A one-dimensional cluster A₃BC with contact forces

The real line holds three bosons A of mass 1, one particle B of mass 5 and one particle C of mass 4. H = Σpᵢ²/2mᵢ + Σgᵢⱼδ(xᵢ − xⱼ) over ten pairs (ħ = 1), where g(AA) = −2, g(AB) = −1, g(AC) = 1 and g(BC) = −3. Is A₃BC stable, and where is the bottom E of its spectrum?

Decimal bounds, including those on the margin of stability, are rounded outwards (lower ones down, upper ones up). Percentages come from the printed bounds.

A pair of reduced mass μ has the cusp exp(−κ|x|), with κ = −μg: κ(AA) = 2 × 1/2 = 1, κ(AB) = 1 × 5/6 = 5/6, κ(AC) = −1 × 4/5 = −4/5 and κ(BC) = 3 × 20/9 = 20/3. So A₂ is bound at −½ × 1 × 2 = −1, AB is bound at −½ × 5/6 × 1 = −5/12 and BC is bound at −½ × 20/3 × 3 = −10.

Hall–Post: the internal kinetic energy is the sum of the pairs' relative ones with weights (mᵢ + mⱼ)/12, and each weight divides that pair's energy. Dropping the AC repulsion leaves E ≥ −3 × 1/(1/6) − 3 × (5/12)/(1/2) − 10/(3/4) = −203/6 ≥ −33.8334.

Barta: E is at least the least Hψ/ψ of any positive ψ. The product ψ of the ten cusps cancels every δ, and decays in each gap at the rate a = Σκ of the pairs spanning it. With vᵢ = −∂ᵢ ln ψ/mᵢ, the ten orderings up to reflection have
ordering | a | v | Hψ/ψ = −Σ½mv² | probability
AAABC | 61/30, 31/15, 1/10, 64/15 | −61/30, −1/30, 59/30, −5/6, 16/15 | −601/75 | 0.6485
AAACB | 61/30, 31/15, 1/10, 55/6 | −61/30, −1/30, 59/30, −34/15, 11/6 | −567/25 | 0.3019
AABAC | 61/30, 31/15, 79/10, 64/15 | −61/30, −1/30, −7/6, 109/30, 16/15 | −1076/75 | 0.0082
AABCA | 61/30, 31/15, 79/10, 61/30 | −61/30, −1/30, −7/6, 22/15, 61/30 | −296/25 | 0.0172
AACAB | 61/30, 31/15, 143/15, 55/6 | −61/30, −1/30, −28/15, 11/30, 11/6 | −1313/75 | 0.0032
AACBA | 61/30, 31/15, 143/15, 61/30 | −61/30, −1/30, −28/15, 3/2, 61/30 | −3764/225 | 0.0143
ABAAC | 61/30, 143/15, 79/10, 64/15 | −61/30, −3/2, 49/30, 109/30, 16/15 | −4028/225 | 0.0018
ABACA | 61/30, 143/15, 79/10, 61/30 | −61/30, −3/2, 49/30, 22/15, 61/30 | −3464/225 | 0.0037
ACAAB | 61/30, 79/10, 143/15, 55/6 | −61/30, −22/15, −49/30, 11/30, 11/6 | −1213/75 | 0.0008
BAAAC | 55/6, 143/15, 79/10, 64/15 | −11/6, −11/30, 49/30, 109/30, 16/15 | −467/25 | 0.0004
The least value, in AAACB, proves E ≥ −567/25 = −22.6800. The probabilities go as 1/Πa, and averaging with their unrounded values gives E ≤ −12.7691.

The v need not be a gradient. Squaring ∂ᵢ + mᵢvᵢ proves E ≥ −max Σ½mv² whenever the separation speeds of two neighbours, before and after their exchange, add up to at least −2g: 4 for AA, 2 for AB, −2 for AC and 6 for BC. The optimum rounds to this, with v reversed and negated in mirror images.
ordering | v | Σ½mv²
AAABC | −2.45, −0.45, 1.55, −1.17, 1.8 | 14.206
AAACB | −2.16, −0.16, 1.84, −1.63, 1.4 | 14.2522
AABAC | −2.31, −0.31, −1.02, 3.7, 1.01 | 14.2023
AABCA | −2.2, −0.2, −1.27, 1.6, 2.29 | 14.2143
AACAB | −2.1, −0.1, −1.55, −0.08, 1.7 | 14.2432
AACBA | −1.99, 0.01, −1.7, 1.43, 1.65 | 14.2336
ABAAC | −2.09, −1.19, 1.52, 3.52, 0.75 | 14.1997
ABACA | −1.96, −1.43, 1.64, 1.35, 2.12 | 14.27005
ACAAB | −2.2, −1.21, −1.76, 0.24, 1.71 | 14.23605
BAAAC | −1.48, −0.38, 1.62, 3.62, 0.63 | 14.2064
In AAACB, for instance, AA has 2 × 2 = 4, AC has −3.47 + 1.47 = −2 with AACAB and CB has 3.03 + 2.97 = 6 with AAABC. Hence E ≥ −14.27005.

For an upper bound, let the rate in a gap depend freely on the two groups that it separates: a = 2 for A–A₂BC, 6.7 for B–A₃C, 6.7 for C–A₃B, 2 for A₂–ABC, 8.8 for AB–A₂C, 8.6 for AC–A₂B and 0.035 for BC–A₃.
ordering | probability, rounded to sum to 1 | v | Σ½mv² | contacts Σga
AAABC | 0.4901 | −2, 0, 1.965, −1.333, 1.675 | 13.98 | −4 − 4 − 0.035 − 20.1 = −28.135
AAACB | 0.4901 | −2, 0, 1.965, −1.66625, 1.34 | 13.97 | −4 − 4 + 0.035 − 20.1 = −28.065
AABAC | 0.0020 | −2, 0, −1.32, 1.9, 1.675 | 13.77 | −4 − 2 − 8.6 + 6.7 = −7.9
AABCA | 0.0067 | −2, 0, −1.32, 1.65, 2 | 13.80 | −4 − 2 − 25.8 + 2 = −29.8
AACAB | 0.0020 | −2, 0, −1.7, 2.1, 1.34 | 14.47 | −4 + 2 + 8.8 − 6.7 = 0.1
AACBA | 0.0065 | −2, 0, −1.7, 1.36, 2 | 14.40 | −4 + 2 − 26.4 − 2 = −30.4
ABAAC | 0.0005 | −2, −1.36, 0.2, 1.9, 1.675 | 14.06 | −2 − 8.8 − 17.2 + 6.7 = −21.3
ABACA | 0.0015 | −2, −1.36, 0.2, 1.65, 2 | 14.09 | −2 − 8.8 + 8.6 + 2 = −0.2
ACAAB | 0.0005 | −2, −1.65, −0.2, 2.1, 1.34 | 14.16 | 2 + 8.6 − 17.6 − 6.7 = −13.7
BAAAC | 0.0001 | −1.34, −2.1, 0.2, 1.9, 1.675 | 14.13 | −6.7 − 17.6 − 17.2 + 6.7 = −34.8
The unrounded entries give E ≤ −13.9993, and sums of 3, 8 and 24 such functions, with identical particles told apart and then symmetrized, give −14.0034, −14.0133 and −14.0678 (2.6 s).

Against E ≤ −14.0678, relative gaps are 141% for Hall–Post, 61% for Barta and 1.1% for the unrounded v, whose bound is −14.2275 (30 ms). Dropping the AC repulsion lowers that to −17.350. Uncertified, the optimum's multipliers (and the trial state) give probability 0.328 (0.402) to AAABC, 0.339 (0.379) to AAACB and 0.101 (0.073) to AABCA, the trial state's three likeliest orderings, while ⟨δ⟩ is 1.37 (1.35) for AA, 0.72 (0.45) for AB, 0.47 (0.36) for AC and 6.49 (6.58) for BC.

The same bound on the fragments gives thresholds of −14 for BC + A₃, at least −11.0675 for A + A₂BC, at least −11.0085 for A₂ + ABC, at least −7.1429 for C + A₃B, at least −4.0001 for B + A₃C, at least −2.4624 for AC + A₂B and at least −1.4168 for AB + A₂C. So A₃BC is stable, by at least 0.0678 and at most 0.2275, against BC + A₃.